Inner projections for two electrons on a 3-sphere, with truncated Coulomb repulsion

Two electrons on the surface of a 3-sphere in ℝ⁴ have H = −½(∇₁² + ∇₂²) + V, with V = 20/(0.5 + r) along the chord r, for unit radius. E is the lowest level of symmetry ³Pᵉ, whose states are functions of r times x₁y₂ − x₂y₁.

Bounds are rounded outwards (lower ones down, upper ones up). Gaps come from the printed numbers.

Write the state as f(r) times the free state with orbital momenta 1 and 1. On f, H = 3 + K + V, and means ⟨…⟩ have the weight r⁴(4 − r²)^(3/2) on [0, 2]. Here Krᵏ = ¼k(k + 8) rᵏ − k(k + 3) rᵏ⁻², so Kr² = −10 + 5r² and Kr³ = −18r + (33/4)r³. Its levels are 0, 5, 12, 21, … ⟨Krᵏ⟩ = 0 and ⟨r⟩ = μ = (4096/945)/π ≈ 1.379680 give ⟨r²⟩ = 2, ⟨r³⟩ = (24/11)μ, ⟨r⁴⟩ = 14/3, ⟨r⁵⟩ = (768/143)μ, ⟨r⁶⟩ = 12 and ⟨r⁷⟩ = (2048/143)μ.

Schwarz's inequality gives V ≥ |g⟩⟨g|/⟨g²/V⟩ for any g. Choosing g = (K − ε)f makes this weaker repulsion solvable: it lifts as many of K's levels above ε as the quadratic form G = ⟨fg⟩ + ⟨g²/V⟩ has negative directions. Try f = 1, with Kf = 0 and 1/V = (0.5 + r)/20:
⟨(0.5 + r)f²⟩ = ⟨1/2 + r⟩ = 1/2 + μ.
So G ≈ 0.093984ε² − ε, negative from 0 to 10.640. K's next level is 5, so this proves only E − 3 ≥ 5.

At ε = 10.365, two levels must be lifted:
f = 1 − 0.33r² − 0.072r³
g = −7.065 + 1.296r + 1.77045r² + 0.15228r³
⟨fg⟩ ≈ −0.9813
⟨g²/V⟩ ≈ 0.4736;
f = 1 + 1.3r² + 0.088r³
g = −23.365 − 1.584r − 6.9745r² − 0.18612r³
⟨fg⟩ ≈ ⟨−23.365 − 1.584r − 37.349r² − 4.30144r³ − 9.206242r⁴ − 0.855712r⁵ − 0.01637856r⁶⟩ ≈ −162.6963
⟨g²/V⟩ ≈ ⟨13.64808 + 29.14667r + 11.9117r² + 17.19119r³ + 2.770462r⁴ + 2.526569r⁵ + 0.1306754r⁶ + 0.001732033r⁷⟩ ≈ 162.6860.
G ≈ [[−0.5077, 0.00286], [0.00286, −0.0103]] is negative definite, so E − 3 ≥ 10.365. Bazley's projection on 1, 2, 4, 8 and 16 of K's eigenfunctions gives 5.000, 10.36558, 10.365681, 10.3657129 and 10.365715474.

Building f from the first n of 1, r², r³, …, with Rayleigh–Ritz in the same, encloses E − 3. Gaps are relative to V's shift of this level, about 10.4.
n | lower | upper | gap | time
2 | 10.36558 | 10.36623 | 0.0063% | 10 ms
3 | 10.36562 | 10.36582 | 0.0019% | 10 ms
4 | 10.365701 | 10.365723 | 0.00021% | 20 ms
6 | 10.36571514 | 10.36571564 | 4.8×10⁻⁶% | 30 ms
8 | 10.365715532 | 10.365715546 | 1.3×10⁻⁷% | 40 ms
So 13.365715532 ≤ E ≤ 13.365715546.